The occupation of 4a₁ in phosphonium from density matrices under an energy cap

Phosphonium, PH₄⁺, is a regular tetrahedron with twofold axes x, y and z. It has P–H = 1.41 Å. Ĥ is the Coulomb Hamiltonian of 8 electrons (10 more are frozen) in 8 orbitals: 3a₁² 2t₂⁶ of Hartree–Fock (RHF) in cc-pVDZ, and the 4 virtual combinations closest to the STO-3G space. Its rounded integrals define a finite-basis problem, not the continuum one. Energies are in mEh, with totals counted from E(RHF) = −342.785 Eh. The Fock levels are 3a₁ −1173 (63% on P), 2t₂ −831 (54% on H), 4a₁ 120 (63% on H) and 3t₂ 168 (54% on P). Percentages are uncertified weights of orbitals on sets of like atoms and, below, of vectors in excitations i → a of the RHF determinant (only the largest are listed).

ψ is the lowest of 468 ¹A states (in D₂), and A is the occupation of 4a₁, the number of electrons in that orbital. Operators are projected on these states. Enclose ⟨A⟩ in ψ by semidefinite programs over the 316 elements of the one- and two-electron density matrices, given the electron number N, the spin S and an upper bound U on the energy. Bounds are rounded outwards. Widths are taken from the printed bounds; other table entries, intermediate steps and diagnostics use unrounded values.

The one-electron matrix of A has the rounded eigenvalues 0 (×7), 1. Filling the unrounded ones from either end with 4 pairs gives A₋ = 0 ≤ A ≤ A₊ = 2. Every state has ⟨O†O⟩ ≥ 0 for O ~ aa (D), a†a† (Q) and a†a (G), and ⟨O†O + OO†⟩ ≥ 0 for aaa (T1) and a†aa (T2). For O ~ a†a that keep its spin and spatial symmetry, the eigenstate ψ also obeys 4 Brillouin equations ⟨[Ĥ, O]⟩ = 0 (B) and, being the lowest, stability, ⟨[O†, [Ĥ, O]]⟩ ≥ 0 (St). So ⟨A⟩ lies between the extremes of A over all density matrices that pass these tests and have ⟨Ĥ⟩ ≤ U; no gap is needed. With U = −60.39, from full CI, verified dual solutions give these intervals, whose widths are in units of 0.0273, the distance from RHF's 0 to the uncertified true 0.0273:
conditions | largest block | seconds | energy ≥ | ⟨A⟩ | width
D and occupations ≤ 2 | 12 | 0.15 | −1762 | [A₋, A₊] | 73
DQ | 12 | 0.21 | −165 | [A₋, 0.38] | 14
DQG | 16 | 0.41 | −78 | [0.005, 0.096] | 3.3
DQG + B | 16 | 0.40 | −78 | [0.005, 0.096] | 3.3
DQG + T1 + T2 | 128 | 16 | −60.55 | [0.0236, 0.0318] | 0.30
DQG + T1 + T2 + B | 128 | 17 | −60.55 | [0.0236, 0.0318] | 0.30

B removes under 3% of the DQG width. It cannot raise the energy bound, since the relaxed set is closed under orbital rotations. T1 and T2 take the distance from that bound to U from 17.61 to 0.16, for which a square-root law predicts a width of 0.091×√(0.16/17.61) ≈ 0.0087; it is 0.0082. Keeping occupations between 0 and 2, DQG + B gives [0.00, 0.12] without D, [0.00, 0.11] without Q and [A₋, 0.38] without G.

On states of this N and S, with the squares O†O sorted by O's spin, the DQG certificates read, with rounded multipliers, A − 0.005 ⪰ 0.000427(U − Ĥ) + squares, whose mean in ψ includes 48% from singlet G, 23% from triplet G and 18% from triplet D; and 0.096 − A ⪰ 0.00272(U − Ĥ) + squares, whose mean in ψ includes 34% from singlet G, 24% from singlet Q and 18% from singlet D. DQG's extreme one-electron density matrices (uncertified) differ most in:
element | of A | at the minimum | in ψ | at the maximum
4a₁ | 1 | 0.005 | 0.027 | 0.096
2t₂ (one orbital) | 0 | 1.984 | 1.975 | 1.946
3a₁–4a₁ | 0 | −0.001 | 0.001 | −0.030
3a₁ | 0 | 1.993 | 1.986 | 1.965
The minimum has |⟨[Ĥ, O]⟩| = 5.3 for the rotation of 3a₁ into 4a₁, and a violated doublet T2 condition, led by a†(2t₂) a(2t₂) a(3t₂). The maximum has |⟨[Ĥ, O]⟩| = 22 for the rotation of 3a₁ into 4a₁, and a violated doublet T2 condition, led by a†(3a₁) a(3a₁) a(4a₁).

Looser caps give these intervals, beside the extremes over genuine states under the same cap:
cap U | all ¹A states (uncertified) | DQG | DQG + B | DQG + B + St
none | – | [A₋, A₊] | [A₋, A₊] | [A₋, A₊]
0 (RHF) | [0.00, 0.19] | [A₋, 0.24] | [A₋, 0.24] | [A₋, 0.24]
−58.2 (CISD) | [0.014, 0.045] | [0.004, 0.102] | [0.004, 0.102] | [0.004, 0.102]
−60.39 (full CI) | [0.0262, 0.0285] | [0.005, 0.096] | [0.005, 0.096] | [0.005, 0.096]